Ranking 4 shapes of H₇⁶⁺

Shape I: Sites 1–7 are fixed at (0,1,2), (1,0,1), (1,4,1), (2,1,0), (2,3,2), (3,2,1) and (4,3,0), in units of 2.2/√3.
Shape II: Sites 1–7 are fixed at (0,2,4), (1,1,3), (2,0,0), (2,2,2), (3,1,1), (3,3,3) and (4,4,2), in units of 2.2/√3.
Shape III: Sites 1–7 are fixed at (0,3,1), (1,0,2), (1,2,0), (1,4,2), (2,1,1), (3,2,2) and (4,3,1), in units of 2.2/√3.
Shape IV: Sites 1–7 are fixed at (0,1,0), (1,2,1), (2,1,2), (3,0,1), (4,1,0), (5,2,1) and (6,3,0), in units of 2.2/√3.
Each site holds a proton. An electron in ℝ³ has H = −½Δ − Σ Zᵢ/rᵢ in atomic units, Zᵢ being the 7 charges and rᵢ its distances to them. How do I, II, III and IV rank by the ground energy E, and by E + U with the nuclear repulsion U?

Bounds are rounded outwards (lower ones down, upper ones up). Differences and the percentage come from the printed bounds.

First, each one's point group, its repulsion, and the upper bound from an atomic orbital exp(−Zᵢrᵢ) on the best site:
I (C₁): U = 6/2.2 + 7/√(38.72/3) + 5/√(53.24/3) + 1/√(77.44/3) + 1/√(91.96/3) + 1/√38.72 is in [6.400771, 6.400772]. Site 6 feels the potential 3/2.2 + 2/3.59 + 1/4.21 ≈ 2.16, and gives E ≤ −2.60.
II (C₃): U = 6/2.2 + 6/√(38.72/3) + 3/√(53.24/3) + 3/√(91.96/3) + 3/√38.72 is in [6.133487, 6.133488]. Site 4 feels the potential 3/2.2 + 3/3.59 ≈ 2.20, and gives E ≤ −2.64.
III (C₁): U = 6/2.2 + 7/√(38.72/3) + 5/√(53.24/3) + 2/√(77.44/3) + 1/√(91.96/3) is in [6.436889, 6.436890]. Site 5 feels the potential 3/2.2 + 2/3.59 + 1/4.21 ≈ 2.16, and gives E ≤ −2.60.
IV (C₁): U = 6/2.2 + 5/√(38.72/3) + 3/√(53.24/3) + 2/√(77.44/3) + 1/√(91.96/3) + 1/√38.72 + 2/6.6 + 1/√(193.6/3) is in [5.993648, 5.993649]. Site 5 feels the potential 2/2.2 + 2/3.59 + 1/4.21 + 1/5.08 ≈ 1.90, and gives E ≤ −2.36.

By Lieb's monotonicity theorem, E can't fall if none of the 21 distances shrinks. No matching of equal nuclei does that for any two of I, II, III and IV.

Write E = −k²/2. Relative to −½Δ + k²/2, each k/rᵢ has the eigenvalue 1/n on the nth shell of Sturmians (hydrogen orbitals with exponent k) about its site. Raising these to 1/(N+1) past shell N can only strengthen the attraction, and dropping them only weaken it, so finite matrices enclose E (Birman–Schwinger). The table has these enclosures, and how many of the 6 pairs they order.
N | I | II | III | IV | by E | by E+U | time
2 | [−4.55, −1.47] | [−4.55, −1.44] | [−4.55, −1.48] | [−4.55, −1.40] | 0 | 0 | 90 ms
4 | [−2.96, −2.32] | [−2.95, −2.23] | [−2.96, −2.35] | [−2.89, −2.10] | 0 | 0 | 0.2 s
6 | [−2.81, −2.70] | [−2.78, −2.63] | [−2.816, −2.719] | [−2.66, −2.44] | 2 | 4 | 1.0 s
8 | [−2.787, −2.753] | [−2.758, −2.720] | [−2.798, −2.766] | [−2.622, −2.560] | 4 | 4 | 4.8 s

N = 8 leaves open I/II, I/III in E, and I/III, II/IV in E + U. The ground state is invariant under its point group, and the same shells give a floor ρ under the second invariant level. So an invariant Gaussian trial function with variance σ² has Temple's E ≥ ⟨H⟩ − σ²/(ρ − ⟨H⟩).
I: 791 functions (29 s) give E ≤ ⟨H⟩ ≤ −2.774558 and σ² ≤ 3.39×10⁻⁵; with ρ = −2.48, E(I) ≥ −2.774558 − 3.39×10⁻⁵/0.294558 ≥ −2.77468.
II: 283 functions (11 s) give E ≤ ⟨H⟩ ≤ −2.7440047 and σ² ≤ 3.76×10⁻⁵; with ρ = −2.12, E(II) ≥ −2.7440047 − 3.76×10⁻⁵/0.6240047 ≥ −2.744065.
III: 791 functions (28 s) give E ≤ ⟨H⟩ ≤ −2.785948 and σ² ≤ 3.10×10⁻⁵; with ρ = −2.5, E(III) ≥ −2.785948 − 3.10×10⁻⁵/0.285948 ≥ −2.78606.
IV: 791 functions (29 s) give E ≤ ⟨H⟩ ≤ −2.603811 and σ² ≤ 4.22×10⁻⁵; with ρ = −2.43, E(IV) ≥ −2.603811 − 4.22×10⁻⁵/0.173811 ≥ −2.60406.

With the best bounds above, the differences in E are I − III in [0.01126, 0.01151], II − I in [0.03049, 0.03068] and IV − II in [0.13994, 0.14026]. So III < I < II < IV. The widest enclosure is 0.14% of the least difference between III and IV, 0.181888. The single orbitals wrongly put II below I and II below III. The differences in E + U are IV − II in [0.00010, 0.00042], I − IV in [0.23625, 0.23663] and III − I in [0.02461, 0.02486]. So II < IV < I < III. II beats IV although its nuclei repel more.